Pairing of 8 active neutrons in the orbits above ¹⁰⁰Sn: quasi-spin bounds

Above a frozen core, the model keeps five levels (d5/2, g7/2, s1/2, d3/2, h11/2) at ε = 0, 0.2, 2.4, 2.6, 3 MeV, with room for Ω = 3, 4, 1, 2, 6 time-reversed pairs. All 8 neutrons are paired (seniority 0). With p_j pairs in level j, and S₊ = Σ S_j₊ creating a pair in any state,
H = 0.4 p₂ + 4.8 p₃ + 5.2 p₄ + 6 p₅ − G S₊S₋, G = 0.3 MeV.
Bound the lowest energy E in this sector.

Bounds are rounded outwards (lower ones down, upper ones up), and the terms that go into them to the safe side. Gaps come from the printed numbers, unless stated otherwise.

The levels are quasi-spins 3/2, 2, 1/2, 1, 3, with S_j₊S_j₋ = p_j(Ω_j − p_j + 1). The Fermi sea p = (3, 1, 0, 0, 0) gives E ≤ 0.4 − 0.3·(3·1 + 1·4) = −1.7. The total quasi-spin is ≤ 8, so its Casimir gives S₊S₋ ≤ 4·13 = 52 and E ≥ 0.4 − 0.3·52 = −15.2. The state φ that attains 52 fills each level to 1/4, and has energy (1/4)·52.8 − 15.6 ≤ −2.40.

Cooper pairs as bosons. Since p_j ≥ S_j₊S_j₋/Ω_j, Cauchy–Schwarz shows that each pair has at least the energy z, for any z < 0 with G Σ Ω_j/(2ε_j − z) ≤ 1. At z = −2.859 that sum is 0.3·(3/2.859 + 4/3.259 + 1/7.659 + 2/8.059 + 6/8.859) < 1, so E ≥ 4·(−2.859) ≥ −11.44.

Cauchy–Schwarz. With weights w = 0.254, 0.351, 0.05, 0.094, 0.251 of sum 1, S₊S₋ ≤ Σ S_j₊S_j₋/w_j, so H ≥ Σ f_j(p_j) with convex f_j:
f₁ = −(0.3/0.254) p(4 − p), increments −3.54, −1.18, 1.18
f₂ = 0.4 p − (0.3/0.351) p(5 − p), increments −3.02, −1.31, 0.40, 2.11
f₃ = 4.8 p − (0.3/0.05) p(2 − p), increments −1.20
f₄ = 5.2 p − (0.3/0.094) p(3 − p), increments −1.18, 5.20
f₅ = 6 p − (0.3/0.251) p(7 − p), increments −1.17, 1.22, 3.61, 6.00, 8.39, 10.78
The 4 smallest increments end at −1.20 (next: −1.18) and give p = (1, 2, 1, 0, 0), so E ≥ −3.544 − 4.329 − 1.2 + 0 + 0 ≥ −9.08.

Barta. No off-diagonal element of H is positive, so E is at least the least local energy Hψ/ψ of any ψ > 0. With the amplitude Π x_j^p_j on each placement of the 4 pairs, Hψ/ψ = Σ 2ε_j p_j − G[4 + (Σ p_j/x_j)(Σ (Ω_j − p_j) x_j)]. For x = 1, 0.879, 0.373, 0.355, 0.323, the five lowest of the 49 fillings p and the highest are
(0, 0, 1, 2, 1): 21.2 − 0.3·(4 + 11.411·8.131) ≥ −7.84
(0, 0, 0, 0, 4): 24 − 0.3·(4 + 12.384·8.245) ≥ −7.84
(0, 0, 1, 1, 2): 22 − 0.3·(4 + 11.69·8.163) ≥ −7.83
(0, 0, 1, 0, 3): 22.8 − 0.3·(4 + 11.969·8.195) ≥ −7.83
(0, 0, 0, 1, 3): 23.2 − 0.3·(4 + 12.105·8.213) ≥ −7.83
(2, 0, 0, 0, 2): 12 − 0.3·(4 + 8.192·6.891) ≥ −6.14
So E ≥ −7.84.

Two-level pieces. Write H as a sum of four pieces, each with one step of the spectrum and a share of G, so that E is at least the sum of their minima. With q pairs above level k, a piece is tridiagonal in q, for two quasi-spins that Perron–Frobenius makes maximal.
k | piece | quasi-spins | q | lowest ≥
1 | 0.4 q − 0.024 S₊S₋ | 3/2, 13/2 | 1 to 4 | −0.215
2 | 4.4 q − 0.234 S₊S₋ | 7/2, 9/2 | 0 to 4 | −6.208
3 | 0.4 q − 0.018 S₊S₋ | 4, 4 | 0 to 4 | −0.515
4 | 0.8 q − 0.024 S₊S₋ | 5, 3 | 0 to 4 | −0.795
Piece 1 has diagonal (0.016, 0.128, 0.336, 0.64) and off-diagonal −0.024·(√72, √132, √120). Shifted by 0.215, its pivots are 0.231, 0.163, 0.0859, 0.050 > 0.
Piece 2 has diagonal (−3.744, −1.216, 2.248, 6.648, 11.984) and off-diagonal −0.234·(12, √240, √252, √168). Shifted by 6.208, its pivots are 2.46, 1.79, 1.12, 0.563, 1.9 > 0.
Piece 3 has diagonal (−0.36, −0.068, 0.296, 0.732, 1.24) and off-diagonal −0.018·(√160, √252, √252, √160). Shifted by 0.515, its pivots are 0.155, 0.113, 0.0856, 0.293, 1.6 > 0.
Summing all four, E ≥ −7.74.

The projected BCS state (S₁₊ + 0.89 S₂₊ + 0.34 S₃₊ + 0.32 S₄₊ + 0.28 S₅₊)⁴|0⟩/4! has a squared norm of about 44.5, the t⁴ coefficient of (1 + t)³ (1 + 0.7921 t)⁴ (1 + 0.1156 t) (1 + 0.1024 t)² (1 + 0.0784 t)⁶. It has ⟨p⟩ ≈ 1.55, 1.80, 0.0936, 0.167, 0.389 and, from unrounded values, Σ 2ε_j⟨p_j⟩ ≤ 4.37244 and ⟨S₊S₋⟩ ≥ 38.54382, so E ≤ 4.37244 − 0.3·38.54382 ≤ −7.1907. Barta's least and greatest local energies Hψ/ψ for a converged ψ > 0 (49 components, 10 ms) give −7.1974 ≤ E ≤ −7.1973, with ⟨p⟩ ≈ 1.55, 1.81, 0.0908, 0.162, 0.392. That upper bound is a gain of 5.4973 MeV on the sea, of which this projected state misses 0.12%.

The column G = 0.3 gives the gap from each lower bound above to −7.1973, as a share of that gain. The other two use their own gains, and retuned, unrounded bounds.
method | G = 0.075 | G = 0.3 | G = 1.2 | time
Casimir | 642% | 146% | 27% | <1 ms
bosons | 245% | 77% | 22% | 70 ms
Cauchy–Schwarz | 68% | 34% | 31% | 30 ms
Barta | 32% | 12% | 0.74% | 20 ms
two-level pieces | 88% | 9.9% | 0.43% | 40 ms